²⁰Ne in the p1/2–s1/2–d5/2 shell model with a surface delta force, spin 3

²⁰Ne is modelled as four protons and four neutrons outside an inert ¹²C core, in the finite basis of the orbits 0p1/2, 1s1/2 and 0d5/2 at ε = 0, 3.1 and 3.9 MeV. They interact only through the surface delta force −4πA δ(Ω₁₂), with all radial integrals set to 1 and A = 2 MeV for pairs of isospin 0 and 1.2 MeV for isospin 1. Bound E, the lowest of the 981 levels with spin I = 3 and either parity.

Bounds are rounded outwards (lower ones down, upper ones up). Gaps come from the printed numbers, and each set of other percentages is rounded to sum to 100%.

Diagonal elements of the interaction V, in MeV:
p1/2–p1/2, J = 0, 1: −1.20, −2.00
p1/2–s1/2, J = 0, 1: −4.00, −2.67 (T = 0) and 0, −0.80 (T = 1)
p1/2–d5/2, J = 2, 3: −4.00, −2.29 (T = 0) and 0, −1.03 (T = 1)
s1/2–s1/2, J = 0, 1: −1.20, −2.00
s1/2–d5/2, J = 2, 3: −1.60, −4.00 (T = 0) and −1.44, 0 (T = 1)
d5/2–d5/2, J = 0…5: −3.60, −3.26, −0.82, −1.83, −0.34, −2.86
Between J = 0 pairs in p1/2, s1/2, d5/2, V ≈ [−1.20, −1.20, −2.08; −1.20, −1.20, −2.08; −2.08, −2.08, −3.60].

Average over all determinants of protons (p1/2)² (s1/2)², neutrons (p1/2)² (s1/2)². Pair counts times means of the unrounded V, isospin 0 then 1, are 3·(−2.000) + 3·(−1.200) for p1/2–p1/2, 4·(−3.000) + 12·(−0.600) for p1/2–s1/2 and 3·(−2.000) + 3·(−1.200) for s1/2–s1/2. With Σε = 12.4, this centroid, taken without regard to spin, is −26.00.

H is the sum over 28 pairs of V + (ε₁ + ε₂)/7, whose lowest eigenvalues, with their (J, T), are at least −5.189 (0⁺, 1), −5.053 (1⁺, 0), −4.749 (3⁺, 0) and −3.558 (0⁻, 0). So E ≥ 28·(−5.189) ≥ −145.30. By Yang's bound one pair state holds at most 8·14/(2·20) = 14/5 pairs, so filling the multiplets gives E ≥ (42/5)·(−5.189) + (42/5)·(−5.053) + (56/5)·(−4.749) ≥ −139.23.

Minimizing ⟨H⟩ over two-body density matrices that obey necessary conditions gives a lower bound. Coupled to good angular momentum, the matrix has 30 entries, with ⟨I²⟩ = 12 (which fixes the spin only on average). D, Q and G require ⟨O†O⟩ ≥ 0 for O = aa, a†a† and a†a, and T1 and T2 require ⟨O†O + OO†⟩ ≥ 0 for a†a†a† and a†a†a, in blocks labelled by the rank, parity and isospin of O. Where a row's optimum clearly violates a block not yet imposed, one is named.
conditions | blocks, largest size | E ≥ | gap | violated eigenvalue | time
D | 16, 3 | −134.68 | 863% | G(0⁺, 1): −2.4 | 20 ms
DQ | 32, 3 | −129.24 | 814% | G(0⁺, 1): −2.6 | 30 ms
DG | 36, 3 | −52.37 | 134% | Q(1⁺, 0): −0.079 | 30 ms
DQG | 52, 3 | −52.24 | 132% | T2(3/2⁺, 1/2): −0.23 | 40 ms
+T1 | 75, 8 | −51.14 | 123% | T2(3/2⁺, 1/2): −0.21 | 70 ms
+T2 | 102, 24 | −42.35 | 45% | – | 0.2 s
From above, diagonalization in the better parity sector (1,800 states, 90 ms) gives −37.29. So −42.35 ≤ E ≤ −37.29 MeV, with the lower bound from the +T2 row, whose own certificate isn't printed. Gaps to that upper bound are shares of 11.29 MeV, the trial state's gain below the centroid.

In the trial state, the DQG certificate's squares make up its gap of 14.95 MeV (G 83%, D 14%, Q 3%). Of its 20 G blocks, these matter most. Listed, from unrounded values, are the lowest eigenvalue at the DQ optimum, the MeV lost if the block is dropped, its squares' value in the trial state, and the main transitions in its leading square.
block | eigenvalue | loss | value | transitions
(0⁺, 1) | −2.57 | 28 | 0.03 | 65% d5/2→d5/2, 18% s1/2→s1/2, 17% p1/2→p1/2
(1⁺, 1) | −0.34 | 2.1 | 1.53 | 38% s1/2→s1/2, 35% d5/2→d5/2, 27% p1/2→p1/2
(1⁺, 0) | −0.82 | 1.8 | 0.51 | 64% d5/2→d5/2, 24% s1/2→s1/2, 12% p1/2→p1/2
(3⁺, 0) | 0.03 | 1.6 | 2.10 | 39% d5/2→s1/2, 32% s1/2→d5/2, 29% d5/2→d5/2
(2⁻, 0) | −0.11 | 1.1 | 0.86 | 76% d5/2→p1/2, 24% p1/2→d5/2
(1⁻, 0) | 0.01 | 0.98 | 0.58 | 62% s1/2→p1/2, 38% p1/2→s1/2
(0⁻, 1) | −0.40 | 0.95 | 0.86 | 65% s1/2→p1/2, 35% p1/2→s1/2
(2⁺, 1) | −1.70 | 0.84 | 2.43 | 45% d5/2→s1/2, 33% d5/2→d5/2, 22% s1/2→d5/2

The orbits' occupations (uncertified), and the number of pairs in the fullest J = 0 isotriplet:
optimum | p1/2 | s1/2 | d5/2 | pairs
DQ | 1.01 | 2.06 | 4.93 | 0.69
DQG | 2.26 | 1.56 | 4.18 | 2.89
+T1 | 2.54 | 1.59 | 3.87 | 2.91
+T2 | 3.11 | 1.76 | 3.13 | 2.60
diagonalization | 2.60 | 1.73 | 3.67 | 1.79

The lowest level of each of these spins, with the same H, has these two lower bounds and upper bound:
I | DQG | +T2 | E ≤
0 | −53.33 | −43.80 | −42.86
1 | −53.19 | −44.09 | −36.12
2 | −52.84 | −43.43 | −40.11
3 | −52.24 | −42.35 | −37.29
4 | −51.32 | −40.86 | −35.46
5 | −49.99 | −38.87 | −32.89
6 | −48.26 | −36.28 | −29.97
These figures can't order I = 1 or 2 against I = 0. Above the I = 0 level, I = 3 lies at 0.51 to 6.51, I = 4 lies at 2.00 to 8.34 and I = 5 lies at 3.99 to 10.91 MeV, and I = 6 lies above it too. A mixture of the I = 0 and 6 trial states has the same ⟨I²⟩ as I = 3 and an energy of at most −39.17, so no further positivity condition could lift that spin's bound above that energy.